Three proposed lower bounds for masses 3, 1 and ∞ and charges −1, −3/2 and 12

In the 3D continuum (ħ = 1), three particles with masses 3, 1 and ∞ and charges −1, −3/2 and 12 have
H = p₁²/6 + p₂²/2 + 3/(2r₁₂) − 12/r₁₃ − 18/r₂₃.
E is the bottom of the spectrum, with particle 3 fixed.
Test these claims.
(a) In exp(−36r₁₃ − 18r₂₃), H has a mean of −356.000 and a variance of 360.5. The continuum starts at −216, so by Temple's inequality E ≥ −356.000 − 360.5/(356.000 − 216).
(b) The exact ground state has ⟨1/r₁₂⟩ ≥ 1/(⟨r₁₃⟩ + ⟨r₂₃⟩), and 1s orbitals have ⟨r⟩ = 1/24 and 1/12, so E ≥ −378 + (3/2)/(1/24 + 1/12).
(c) The state exp(−36r₁₃ − 18r₂₃) minimizes the rest of H, and any change to it costs energy, so adding its repulsion gives E ≥ −378 + (3/2)·44/3.

Final and intermediate bounds are rounded outwards (lower ones down, upper ones up) unless marked otherwise, with their coefficients rounded in the safe direction and a claim's variance up. The gap comes from the printed bounds.

1. A trial state. Any state's mean energy bounds E from above. Put r₁₂ = x + y, r₁₃ = x + z, r₂₃ = y + z, with volume r₁₂r₁₃r₂₃ dx dy dz. For the weight exp(−αx − βy − γz), let Π = αβγ. In units of 1/Π³, the overlap (the integral of 1) is 2(α + β + γ)(αβ + αγ + βγ) − 4Π, and the integral of 1/r₁₂ is 2α²β² + (α + β + γ)Π. By parts, ψ = e^(−F) has ⟨p²⟩ = ⟨∇²F⟩/2. Take ψ = exp(−r₁₃ − r₂₃/2).
ψ² has (α, β, γ) = (2, 1, 3), Π = 6 and overlap 2·6·11 − 4·6 = 108. 1/r₁₂ gives 2·2² + 36 = 44, 1/r₁₃ gives 2·6² + 36 = 108 and 1/r₂₃ gives 2·3² + 36 = 54.
Then p₁² gives 108 and p₂² gives (1/2)·54 = 27. The kinetic energy is (1/6)·108 + (1/2)·27 = 63/2 and the net attraction is −(3/2)·44 + 12·108 + 18·54 = 2202.
Multiplying the exponents by λ gives ⟨H⟩ ≤ 0.291667λ² − 20.3888λ. At λ ≈ 34.95, E ≤ −20.3888²/(4·0.291667) ≤ −356.31.

2. A bound that holds. Without 3/(2r₁₂) the ground state is exp(−36r₁₃ − 18r₂₃), at −216 − 162 = −378, and the next level is 243/2 higher. The bare ground state has ⟨r₁₂⟩ = 3/72 + 3/36 − (3·36² + 7·36·18 + 3·18²)/(2·54³) ≤ 0.09517, so by Cauchy–Schwarz 3/(2r₁₂) is at least (3/2)/0.09517 times its projector. That lifts this one state and leaves the next level where it is.
E ≥ −378 + min((3/2)/0.09517, 243/2) ≥ −362.24.

3. The claims.
(a) comes to about −358.57, which the bounds here don't decide. The argument fails. Temple needs a lower bound on the second level, and the tail −33/(2r) puts infinitely many levels below −216. Dropping the repulsion proves only that the second level is at least −513/2.
(b) comes to −366. That's true, as E ≥ −362.24, but the argument fails. Those radii belong to the bare orbitals, and nothing here bounds the exact state's.
(c) comes to −356, and is false: the trial state lies at least 0.31 below it. A small change costs only at second order, and lowers the repulsion at first order. First-order perturbation theory is an upper bound.

Result: −362.24 ≤ E ≤ −356.31. The gap is 1.7% of the trial state's total binding, 356.31.